Barta bounds for the 1sσ level of NeN¹⁶⁺ at R = 0.12

An electron in ℝ³ has H = −½Δ − 10/r_A − 7/r_B in atomic units, with A and B fixed 0.12 apart. With ξ = (r_A+r_B)/0.12 and η = (r_B−r_A)/0.12, 1sσ is f(ξ)g(η), where f has no node and g has no node. We enclose its energy E without any integral.

Bounds are rounded outwards (lower ones down, upper ones up). Gaps come from the printed bounds.

The atomic ψ = exp(−10r_A) has Hψ/ψ = −50 − 7/r_B, which has no floor. With both cusps, exp(−10r_A − 7r_B) has Hψ/ψ = −149/2 − 70cos θ, where AB subtends θ at the electron, so −289/2 ≤ E ≤ −9/2.

For E = −(1250/9)p², 2r_Ar_B(H−E) acts on fg as the sum of
X = −(ξ²−1)∂² − 2ξ∂ + p²(ξ²−1) − 2.04ξ and Y = −(1−η²)∂² + 2η∂ + p²(1−η²) − 0.36η.
X's lowest eigenvalue α and Y's lowest β grow with p and cancel at 1sσ, so α + β ≥ 0 at some p proves E ≥ −(1250/9)p². By Barta's inequality they lie within the ranges of Xf/f and Yg/g for positive trial functions.

From below, take p = 0.88, t = (ξ−1)/(ξ+1) in [0,1), and f = (ξ+1)^(0.16) e^(−0.88ξ)h(t). Then Xf/f has the term (1.76×1.16 − 2.04)ξ ≥ 0.0016, and the rest is −0.4416 − 0.0256t − [t(1−t)²h″ + (1 − 5.2t + 0.68t²)h′]/h. Put h = exp(∫v dt) with v = 0.01. That makes the rest
−0.4516 + 0.0263t − 0.0066t² − 0.0001t³,
which runs from −0.4516 at t = 0 to −0.4320 at 1. Adding the ξ term's 0.0016, α ≥ −0.450.
Put g = exp(∫v dη) with v = 0.2 + 0.25η. Then Yg/g = 0.7744 − 0.36η − 0.7744η² − (1−η²)(0.29 + 0.1η + 0.0625η²) + 2η(0.2 + 0.25η)
= 0.4844 − 0.06η − 0.0469η² + 0.1η³ + 0.0625η⁴,
whose turning and end values are 0.4600 at η = −1, 0.4963 at −0.36, 0.4591 at 0.50 and 0.5400 at 1. So β ≥ 0.459, α + β ≥ 0.009, and E ≥ −(1250/9)(0.88)² ≥ −107.6. Here and below, coefficients are shown rounded, but each step and value uses the exact ones.

From above, take p = 0.86, and f = (ξ+1)^(0.18) e^(−0.86ξ)h(t). Then Xf/f has the term (1.72×1.18 − 2.04)ξ ≤ −0.0104, and the rest is −0.490 − 0.032t − [t(1−t)²h″ + (1 − 5.08t + 0.64t²)h′]/h. Put h = exp(∫v dt) with v = 0.01. That makes the rest
−0.500 + 0.018t − 0.006t² − 0.0001t³,
which runs from −0.500 at t = 0 to −0.488 at 1. Adding the ξ term's −0.0104, α ≤ −0.49.
Put g = exp(∫v dη) with v = 0.2 + 0.22η. Then Yg/g = 0.740 − 0.36η − 0.740η² − (1−η²)(0.26 + 0.088η + 0.048η²) + 2η(0.2 + 0.22η)
= 0.480 − 0.048η − 0.088η² + 0.088η³ + 0.048η⁴,
whose turning and end values are 0.400 at η = −1, 0.485 at −0.21, 0.444 at 0.64 and 0.480 at 1. So β ≤ 0.49, α + β ≤ 0, and E ≤ −(1250/9)(0.86)² ≤ −102.7.

At p = 0.88, α's floor −0.450 becomes −0.466 without the coefficient 0.01. At p = 0.88, β's floor 0.459 becomes 0.14 without the coefficient 0.2 and −0.04 without the coefficient 0.25. Without (ξ+1)^(0.16), Xf/f would fall like −0.28ξ and give no bound.

Tuning p and the polynomials in the two exponents, of the listed degrees in t and η, gives these bounds on E. It starts from a fit to the finite-difference results below. The slack is how far the floors lie under α and β at the true p.
degrees | lower | upper | gap/(−E) | slack under α, β | time
0, 0 | −184 | −89 | 90% | 0.02, 0.8 | 2 ms
0, 1 | −145 | −95 | 47% | 0.02, 0.5 | 30 ms
1, 2 | −106.8 | −104.2 | 2.5% | 0.0006, 0.02 | 60 ms
1, 3 | −105.80 | −105.22 | 0.55% | 0.0006, 0.004 | 50 ms
2, 4 | −105.592 | −105.496 | 0.091% | 2×10⁻⁵, 0.0009 | 50 ms
3, 6 | −105.5447 | −105.5417 | 0.0028% | 1×10⁻⁶, 3×10⁻⁵ | 60 ms
4, 8 | −105.543208 | −105.543134 | 7.0×10⁻⁵% | <10⁻⁶, <10⁻⁶ | 80 ms

Finite differences, uncertified, give E ≈ −105.543 and α = −β ≈ −0.4725. At degree 2, the best Yg/g touches its floor at −1.00 (weight 0.20) and 0.49 (weight 0.80), the weights being the Lagrange multipliers of the search for the highest floor. As a distribution these have ⟨η⟩ = 0.19 and ⟨η²⟩ = 0.39, against the true 0.14 and 0.36.